A particle in a floor plan of 15 rectangles

· · · A B · ·
· · C D E F ·
G H I J K L M
· N · O · · ·

The columns are 4, 3, 2, 2, 1, 1 and 2 wide, and the rows, from the top, 2, 2, 2 and 3 high. Bound the lowest eigenvalue λ of the continuum −∇² in the lettered region, with ψ = 0 on its walls. Is the five-point finite-difference eigenvalue a bound here?

Bounds are rounded outwards (lower ones down, upper ones up). Gaps and percentages come from the printed bounds.

Enlarging the region lowers λ, so the enclosing 15×9 box gives λ ≥ π²(1/225 + 1/81) ≥ 0.1657. Rounding it into a disc of the same area 63 also lowers it (Faber–Krahn), so λ ≥ 2.4048²π/63 ≥ 0.2883. Along a wall-to-wall chord of length ℓ, the kinetic energy is at least π²/ℓ² per unit probability. Summed over the axis-parallel chords through a point, 1/ℓ² is 1/225 + 1/81 = 34/2025 in J; 1/225 + 1/36 = 29/900 in K; 1/81 + 1/36 = 13/324 in D; 1/225 + 1/25 = 2/45 in H; 1/36 + 1/36 = 1/18 in E; 1/225 + 1/16 = 241/3600 in I and L; and no less in A, B, C, F, G, M, N and O. So λ ≥ 34π²/2025 ≥ 0.1657.

The inscribed 6×4 rectangle CDEFIJKL gives λ ≤ 13π²/144 ≤ 0.8911. A better trial state mixes the normalized ground states of four rectangles, each extended by zero: u₁ on CDEFIJKL (6×4, level 0.8911), u₂ on ABDEJK (3×6, level 1.371), u₃ on GHIJKLM (15×2, level 2.512) and u₄ on ADJO (2×9, level 2.590). Where they overlap, (∫uᵢuⱼ, ∫∇uᵢ·∇uⱼ) is (0.664, 0.365) for u₁u₂; (0.403, 0.267) for u₁u₃; (0.571, 0.227) for u₁u₄; (0.163, 0.0520) for u₂u₃; (0.656, 0.800) for u₂u₄; (0.234, 0.0389) for u₃u₄. These are rounded to the safe side, and ψ = 10u₁ + 3u₂ + u₃ + u₄ has ∫ψ² ≥ 175.702 and ∫|∇ψ|² ≤ 143.5208, so λ ≤ 0.8169.

Hersch's method gives each shared edge its own number p, and adds p∫ψ² over that edge to the energy on one side and −p∫ψ² on the other, which changes nothing in total. Each rectangle then separates into intervals with these Robin coefficients at their ends (∞ at walls), and λ is at least the lowest rectangle's level. The table gives each interval's two coefficients and its ground state, with rounded constants and coordinates measured within the rectangle, and adds up the exact levels, each rounded down.

rectangle | x ends: ground state | y ends: ground state | level ≥
A | (∞, 0.56): sin(1.03x) | (−0.77, ∞): sinh(0.672(2−y)) | 1.068 − 0.452 = 0.616
B | (−0.56, ∞): sin(1.10(1−x)) | (−0.84, ∞): sinh(0.765(2−y)) | 1.209 − 0.585 = 0.624
C | (∞, −0.44): sin(0.296x) | (−0.09, ∞): sin(0.724(2−y)) | 0.087 + 0.523 = 0.610
D | (0.44, 0.28): cos(0.563x − 0.66) | (0.08, 0.77): cos(0.548y − 0.14) | 0.316 + 0.300 = 0.616
E | (−0.28, 0.96): sin(0.578(1−x) + 0.54) | (0.03, 0.84): sin(0.532(2−y) + 0.56) | 0.333 + 0.282 = 0.615
F | (−0.96, ∞): sin(0.345(1−x)) | (−0.11, ∞): sin(0.708(2−y)) | 0.119 + 0.501 = 0.620
G | (∞, −1.36): sinh(1.36x) | (∞, ∞): sin(πy/2) | −1.850 + 2.467 = 0.617
H | (1.36, −0.74): sinh(0.735x + 0.60) | (0.71, ∞): sin(1.08(2−y)) | −0.540 + 1.159 = 0.619
I | (0.74, −0.39): sinh(0.304x + 0.44) | (∞, 0.09): sin(0.839y) | −0.093 + 0.703 = 0.610
J | (0.39, 0.37): cos(0.580x − 0.59) | (1.36, −0.08): sin(0.525y + 0.37) | 0.336 + 0.276 = 0.612
K | (−0.37, 0.63): sin(0.157(1−x) + 0.24) | (∞, −0.03): sin(0.766y) | 0.024 + 0.586 = 0.610
L | (−0.63, 1.37): sinh(0.314(1−x) + 0.23) | (∞, 0.11): sin(0.850y) | −0.099 + 0.722 = 0.623
M | (−1.37, ∞): sinh(1.36(2−x)) | (∞, ∞): sin(πy/2) | −1.845 + 2.467 = 0.622
N | (∞, ∞): sin(πx/3) | (∞, −0.71): sinh(0.687y) | 1.096 − 0.473 = 0.623
O | (∞, ∞): sin(πx/2) | (∞, −1.36): sinh(1.36y) | 2.467 − 1.848 = 0.619

Hence λ ≥ 0.610, set by C, I and K. Subdividing tightens this. Each row below uses the optimal p on its grid for the lower bound, and Rayleigh–Ritz with piecewise biquadratic functions for the upper one. Graded parts grow as 1:3:5:… from both ends.

parts per side | numbers p | functions | lower | upper | gap/upper | time
1 | 18 | 37 | 0.614 | 0.691 | 11% | 8 ms
2 equal | 96 | 193 | 0.638 | 0.681 | 6.3% | 20 ms
4 equal | 432 | 865 | 0.655 | 0.677 | 3.2% | 50 ms
8 equal | 1824 | 3649 | 0.6655 | 0.6749 | 1.4% | 0.2 s
8 graded | 1824 | 3649 | 0.6695 | 0.6740 | 0.67% | 0.2 s
16 graded | 7488 | 14977 | 0.6725 | 0.6739 | 0.21% | 1.2 s

The certificate's 0.610 closes 83% of the gap between Faber–Krahn's 0.2883 and the upper bound 0.6739.

On a box, the five-point Laplacian always underestimates λ. On this region it gives, in floating point:

spacing | inner points | eigenvalue | verdict
1/2 | 199 | 0.6955 | too high
1/3 | 487 | 0.6875 | too high
1/4 | 901 | 0.6835 | too high
1/6 | 2107 | 0.6797 | too high
1/8 | 3817 | 0.6779 | too high
1/12 | 8749 | 0.6762 | too high

So it is not a lower bound here.